Casimir inequalities for the spin-½ Heisenberg ladder with unequal diagonals

Each cell n ∈ ℤ has spins aₙ and bₙ of length ½ (ħ = 1), and

H = Σₙ [4 (aₙ·aₙ₊₁ + bₙ·bₙ₊₁) + 2 aₙ·bₙ + aₙ·bₙ₊₁ + 3 bₙ·aₙ₊₁].

Bound the ground-state energy per cell, e, in exact rationals by adding angular momenta.

Bounds and percentage ranges are rounded outwards (lower ends down, upper ends up). The gap and percentages come from the printed bounds.

Averaged over n, let x = ⟨aₙ·aₙ₊₁ + bₙ·bₙ₊₁⟩/2, y = ⟨aₙ·bₙ⟩, z = ⟨aₙ·bₙ₊₁⟩ and u = ⟨bₙ·aₙ₊₁⟩, so that e = 8x + 2y + z + 3u. A block here is two groups of spins, with one coupling inside each and one between them. The pairs in a group of total length A add up to [A(A + 1) − Σs(s + 1)]/2, and groups of lengths A ≥ B have a scalar product in [−B(A + 1), AB]. A block's lowest level, averaged over its images under the lattice's symmetries, is a linear inequality on the means, and a linear program combines these.

Single bonds give x ≥ −3/4, y ≥ −3/4, z ≥ −3/4 and u ≥ −3/4, so e ≥ −6 − 3/2 − 3/4 − 9/4 = −21/2 = −10.5.

Blocks of three spins:
- a₂·(a₁ + a₃) ≥ −½×(1 + 1), so x ≥ −1/2 (the last optimum had −3/4).
- (a₁ + b₁ + b₂)² ≥ 3/4 (spin ½ or more) puts its three pairs' sum at or above (3/4 − 3×3/4)/2, so x + y + z ≥ −3/4 (was −9/4).
- (a₁ + b₁ + a₂)² ≥ 3/4 (spin ½ or more) puts its three pairs' sum at or above (3/4 − 3×3/4)/2, so x + y + u ≥ −3/4 (was −9/4).
- a₂·(a₁ + b₁) ≥ −½×(1 + 1), so x + u ≥ −1 (was −3/2).
Then e = 4x + (x + y + z) + (x + y + u) + 2(x + u) ≥ −2 − 3/4 − 3/4 − 2 = −11/2 = −5.5. An optimal point is x = −1/2, y = 1/4, z = −1/2, u = −1/2.

Blocks of four spins:
- a₂·(a₁ + b₁ + a₃) ≥ −½×(3/2 + 1), so 2x + u ≥ −5/4 (was −3/2).
Then e = 2x + (x + y + z) + (x + y + u) + 2(2x + u) ≥ −1 − 3/4 − 3/4 − 5/2 = −5. An optimal point is x = −1/2, y = 0, z = −1/4, u = −1/4.

Blocks of five spins:
- With a₂ + b₂ of length 0 or 1, 2 (a₂ + b₂)·(a₁ + b₁ + a₃) + 5 a₂·b₂ is at least 0 − 15/4 = −15/4 or −5 + 5/4 = −15/4, so 6x + 5y + 2z + 4u ≥ −15/4 (was −9/2).
- With a₂ + b₂ of length 0 or 1, 2 (a₂ + b₂)·(a₁ + b₁ + b₃) + 5 a₂·b₂ is at least 0 − 15/4 = −15/4 or −5 + 5/4 = −15/4, so 6x + 5y + 4z + 2u ≥ −15/4 (was −9/2).
Then e = (12/5)x + (3/10)(6x + 5y + 2z + 4u) + (1/10)(6x + 5y + 4z + 2u) + (8/5)(2x + u) ≥ −6/5 − 9/8 − 3/8 − 2 = −47/10 = −4.7. An optimal point is x = −1/2, y = 3/20, z = −1/4, u = −1/4.

Blocks of six spins:
- With a₂ + b₂ of length 0 or 1, (a₂ + b₂)·(a₁ + b₁ + a₃ + b₃) + 3 a₂·b₂ is at least 0 − 9/4 = −9/4 or −3 + 3/4 = −9/4, so 4x + 3y + 2z + 2u ≥ −9/4 (was −51/20).
Then e = (5/2)x + (1/4)(6x + 5y + 2z + 4u) + (1/4)(4x + 3y + 2z + 2u) + (3/2)(2x + u) ≥ −5/4 − 15/16 − 9/16 − 15/8 = −37/8 = −4.625. An optimal point is x = −1/2, y = 0, z = 1/8, u = −1/4.

Bring in the uncoupled p = ⟨bₙ·aₙ₊₂⟩ and q = ⟨aₙ·aₙ₊₂ + bₙ·bₙ₊₂⟩/2, which must cancel in the end:
- With a₁ + b₁ + a₃ of length ½ or 3/2, 3 a₂·(a₁ + b₁ + a₃) + a₁·b₁ + a₁·a₃ + b₁·a₃ is at least −9/4 − 3/4 = −3 or −15/4 + 3/4 = −3, so 6x + y + 3u + p + q ≥ −3.
- With a₁ + b₁ of length 0 or 1, −2 a₃·(a₁ + b₁) + a₁·b₁ is at least 0 − 3/4 = −3/4 or −1 + 1/4 = −3/4, so y − 2p − 2q ≥ −3/4.
Then e = 2x + (1/2)(4x + 3y + 2z + 2u) + (1/3)(6x + y + 3u + p + q) + (2x + u) + (1/6)(y − 2p − 2q) ≥ −1 − 9/8 − 1 − 5/4 − 1/8 = −9/2 = −4.5. An optimal point is x = −1/2, y = 1/4, z = −1/4, u = −1/4, p = 1/4, q = 1/4.

All two-group blocks of up to six among seven consecutive spins (ordered a₁, b₁, a₂, …), with 9 unknowns, stay at −9/2. The uncoupled p and q were picked with hindsight, by trying subsets of the means in this program's certificate.

From above, take products of blocks in which two groups at full length are coupled to their least total spin. The projection theorem gives the moments, and a bond between blocks has their product. Periods of 1, 2, 3 and 4 cells were searched.
- Single spins, repeated every two cells: point a₁, b₁ up and a₂, b₂ down. Then x = −1/4, y = 1/4, z = −1/4 and u = −1/4, so e ≤ −5/2 = −2.5.
- Pairs, repeated every two cells: couple a₁ with a₂ to a singlet, so that ⟨a₁·a₂⟩ = −3/4; likewise b₁ with b₂. Then x = (−2×3/4 + 2×0)/4 = −3/8, y = 0, z = 0 and u = 0, so e ≤ −3.
- Up to four spins, repeated every two cells: couple b₁ + a₃ (spin 1) with a₂ + b₂ (spin 1) to a singlet, so that, for example, ⟨b₁·a₂⟩ = −1/2. Then x = (2×0 − 2×1/2)/4 = −1/4, y = (0 + 1/4)/2 = 1/8, z = 0 and u = −1/2, so e ≤ −13/4 = −3.25.

Numerically, weighted clusters of 13 spins certify e ≥ −4.030 (6 s for the best cluster tried), and a matrix-product state of bond dimension 32 certifies e ≤ −3.956 (1 s). The gap between the rational bounds −9/2 and −13/4 is 1.25, about 32% of |e| ≈ 3.956. By the numerical bounds, the rational lower bound's own error is 37 to 44% of that gap.

The matrix-product state has x = −0.3980, y = 0.2044, z = −0.1682, u = −0.3378, p = 0.2017 and q = 0.1712 (uncertified). Its excess over −9/2 is the sum of each inequality's slack times its multiplier:

inequality | slack | multiplier | product
x ≥ −1/2 | 0.1020 | 2 | 0.2040
4x + 3y + 2z + 2u ≥ −9/4 | 0.2592 | 1/2 | 0.1296
6x + y + 3u + p + q ≥ −3 | 0.1759 | 1/3 | 0.0586
2x + u ≥ −5/4 | 0.1162 | 1 | 0.1162
y − 2p − 2q ≥ −3/4 | 0.2086 | 1/6 | 0.0348

These products, from the rounded means, add up to 0.5432.

With coupling J on the u bonds, e = 8x + 2y + z + Ju. Keep to coupled pairs. Other blocks then matter too:
- a₂·(a₁ + b₂ + a₃) ≥ −½×(3/2 + 1), so 2x + y ≥ −5/4.
- b₂·(a₁ + a₃) ≥ −½×(1 + 1), so z + u ≥ −1.

J | optimal x, y, z, u | e ≥
0 to 1 | −1/2, −1/4, 0, 1/4 | −9/2 + (1/4)J
1 to 3/2 | −1/2, −1/4, 1/4, 0 | −17/4
3/2 to 17/4 | −1/2, 0, 1/8, −1/4 | −31/8 − (1/4)J
17/4 to 16 | −1/4, 1/4, −1/4, −3/4 | −7/4 − (3/4)J